A relativistic kinetic energy with a linear potential in two dimensions

(a) A particle in two dimensions has H = √(p² + M²) + V with M = 0 and V = r/4 (ħ = c = 1). Enclose its lowest energy E₀.
(b) Enclose its lowest energy E₀ with angular momentum ℓ = 1. The rest is as in (a).
(c) Enclose its lowest energy E₀ with angular momentum ℓ = 2. The rest is as in (a).

Bounds are rounded outwards (lower ones down, upper ones up). Gaps and percentages come from the rounded numbers as printed.

(a) As e^(−t|p|) preserves positivity, Barta's |p| ≥ (|p|φ)/φ holds for φ > 0. On the Poisson kernel b(b² + r²)^(−3/2), and on its integral over b, |p| acts as −∂/∂b.

φ = (16/9 + r²)^(−1/2) gives |p| ≥ (4/3)/(16/9 + r²). With U = V + (4/3)/(16/9 + r²),
  (9r² + 16)(U − 7/10) = 9r³/4 − 63r²/10 + 4r + 4/5 = (r − 3/2)²(9r/4 + 16/45) + 17r²/180 + r/240 ≥ 0
so E₀ ≥ 7/10 = 0.7.

φ = (2401/400 + r²)^(−3/2) gives |p| ≥ (49/10 − 20r²/49)/(2401/400 + r²). With U = V + (49/10 − 20r²/49)/(2401/400 + r²),
  (400r² + 2401)(U − 40/49) = 100r³ − 24000r²/49 + 2401r/4 = 100r(r − 49/20)² + 10r²/49 ≥ 0
so E₀ ≥ 40/49 > 0.816.

Upper bound. The state ψ = e^(−a²r²/2) has ⟨H⟩ = √π·a/2 + √π/(8a). That is least near a = 0.500, and a = 1/2 gives E₀ ≤ √π/4 + √π/4 = √π/2 < 0.887.

So 0.816 ≤ E₀ ≤ 0.887, a gap of 8.1% of the height above M + min V (0.873). Numerically (uncertified) E₀ ≈ 0.8734. On the same scale the lower bounds 0.700 and 0.816 miss it by 20% and 6.6%, and the upper by 1.6%.

(b) Writing ψ = re^(iθ)f(r) makes f a radial function in 4 dimensions, on which |p| acts as it does there. On the Poisson kernel b(b² + r²)^(−5/2), and on its integral over b, |p| acts as −∂/∂b.

φ = (49/9 + r²)^(−3/2) gives |p| ≥ 7/(49/9 + r²). With U = V + 7/(49/9 + r²),
  (9r² + 49)(U − 61/50) = 9r³/4 − 549r²/50 + 49r/4 + 161/50 = (9/4)r(r − 13/5)² + (18/25)(r − 37/18)² + 8/45 ≥ 0
so E₀ ≥ 61/50 = 1.22.

φ = (361/36 + r²)^(−5/2) gives |p| ≥ (38/3 − 6r²/19)/(361/36 + r²). With U = V + (38/3 − 6r²/19)/(361/36 + r²),
  (36r² + 361)(U − 24/19) = 9r³ − 1080r²/19 + 361r/4 = 9r(r − 19/6)² + 3r²/19 ≥ 0
so E₀ ≥ 24/19 > 1.263.

Upper bound. The state f = e^(−a²r²/2) has ⟨H⟩ = 3√π·a/4 + 3√π/(16a). That is least near a = 0.500, and a = 1/2 gives E₀ ≤ 3√π/8 + 3√π/8 = 3√π/4 < 1.330.

So 1.263 ≤ E₀ ≤ 1.330, a gap of 5.1% of the height above M + min V (1.32). Numerically (uncertified) E₀ ≈ 1.3178. On the same scale the lower bounds 1.220 and 1.263 miss it by 7.4% and 4.2%, and the upper by 0.92%.

(c) Writing ψ = r²e^(2iθ)f(r) makes f a radial function in 6 dimensions, on which |p| acts as it does there. On the Poisson kernel b(b² + r²)^(−7/2), and on its integral over b, |p| acts as −∂/∂b.

φ = (9 + r²)^(−5/2) gives |p| ≥ 15/(9 + r²). With U = V + 15/(9 + r²),
  (r² + 9)(U − 63/40) = r³/4 − 63r²/40 + 9r/4 + 33/40 = (1/4)r(r − 10/3)² + (11/120)(r − 3)² + r/45 ≥ 0
so E₀ ≥ 63/40 = 1.575.

φ = (225/16 + r²)^(−7/2) gives |p| ≥ (45/2 − 4r²/15)/(225/16 + r²). With U = V + (45/2 − 4r²/15)/(225/16 + r²),
  (16r² + 225)(U − 8/5) = 4r³ − 448r²/15 + 225r/4 = 4r(r − 15/4)² + 2r²/15 ≥ 0
so E₀ ≥ 8/5 = 1.6.

Upper bound. The state f = e^(−a²r²/2) has ⟨H⟩ = 15√π·a/16 + 15√π/(64a). That is least near a = 0.500, and a = 1/2 gives E₀ ≤ 15√π/32 + 15√π/32 = 15√π/16 < 1.662.

So 1.600 ≤ E₀ ≤ 1.662, a gap of 3.8% of the height above M + min V (1.65). Numerically (uncertified) E₀ ≈ 1.6514. On the same scale the lower bounds 1.575 and 1.600 miss it by 4.6% and 3.1%, and the upper by 0.64%.